Seven s and d bosons between the U(5) and SU(3) limits: the lowest L = 0 level

In the interacting boson model of a nucleus, seven bosons occupy one s and five d states. With n_d the number of d bosons, d̃_m = (−1)^m d_(−m) and T_k = [d† × d̃] coupled to rank k,
H = 14 n_d − Q·Q, Q = d†s + s†d̃ − (√7/2) T₂,
in units of the quadrupole strength. Bound E, the lowest energy with angular momentum L = 0.

After allowing for any numerical error, bounds are rounded outwards (lower ones down, upper ones up), and gaps come from the printed numbers. In the pair matrices, diagonal elements are rounded down, and the others away from zero.

Q is a generator of SU(3), and Q·Q = C/2 − 3L(L + 1)/8, with the Casimir C = λ² + μ² + λμ + 3λ + 3μ. So at L = 0, H = f − 0.5 C, with f = 14 n_d, and E is at least the sum of the parts' minima. Here f ≥ 0. With C ≤ 14·17 (at λ = 14, μ = 0), E ≥ 0 − 119 ≥ −119.00.

H is also a sum over 21 pairs, once one-body terms are shared among 6 partners. On the pair states (s², d²) of spin 0, (sd, d²) of spin 2 and d² of spin 4, the pair Hamiltonian, rounded so that its lowest eigenvalues can only fall, is [−1.6667, −4.4722; −4.4722, 0.25], [−0.9584, 3.7417; 3.7417, 4.5] and 2.75, with lowest eigenvalues ≥ −5.2821, −2.8605 and 2.75. So E ≥ 21·(−5.2821) ≥ −110.93. Fixing ⟨L·L⟩ = 0 gives −76.02. That optimum is no state, since its unrounded moments give ⟨|d†s − s†d̃|²⟩ ≈ −32 and ⟨T₃·T₃⟩ ≈ −4.8.

Squares of one-body operators can't be negative, so they can be subtracted from H first, as can any multiple of L·L, which vanishes in this sector. The best choice, rounded, is O₁†·O₁ + 0.599 L·L, with O₁ = −0.27 d†s + 0.52 s†d̃ + 0.12 (√7/2) T₂. The pair matrices become [−1.7882, −3.8443; −3.8443, 6.091], [−2.0107, 3.6856; 3.6856, 6.8082] and −3.353, with lowest eigenvalues ≥ −3.3531, −3.3482 and −3.353. So E ≥ 21·(−3.3531) ≥ −70.42. Unrounded, the bound is −70.37. Reoptimized, it falls to −71.92 without the squares of rank 2, while any other one kind can be left out to these digits.

The lowest L = 0 states of the three symmetry limits, and diagonalization (72 states), give upper bounds. The relaxations' moments are uncertified.
source | bound on E | ⟨n_d⟩ | ⟨n_d²⟩ | ⟨Q·Q⟩
U(5) vibrator | ≤ −34.99 | 0 | 0 | 35.00
O(6) γ-soft rotor | ≤ −51.31 | 2.63 | 9.00 | 88.06
SU(3) rotor | ≤ −58.69 | 4.31 | 20.36 | 119.00
diagonalization | ≤ −69.21 | 2.67 | 9.43 | 106.54
with squares (30 ms) | ≥ −70.37 | 2.56 | 10.10 | 106.16
pairs and L·L (20 ms) | ≥ −76.02 | 1.93 | 13.53 | 103.08
So −70.37 ≤ E ≤ −69.21, with the lower bound from the unrounded squares, which aren't printed. Relative to the quadrupole energy 106.54, the gaps are 47% for the separate Casimirs, 6.4% for pairs with ⟨L·L⟩ fixed and 1.1% with squares.

Two lower bounds and the upper bound, for even L up to 8:
L | Casimirs | with squares | E ≤
0 | −119.00 | −70.37 | −69.21
2 | −102.75 | −66.78 | −64.92
4 | −83.50 | −58.38 | −55.51
6 | −61.25 | −45.14 | −41.38
8 | −36.00 | −27.07 | −22.81
E(2) − E(0) lies between 2.43 and 5.45, and the ratio [E(4) − E(0)]/[E(2) − E(0)] between 2.20 and 5.64, which excludes a harmonic vibrator's 2.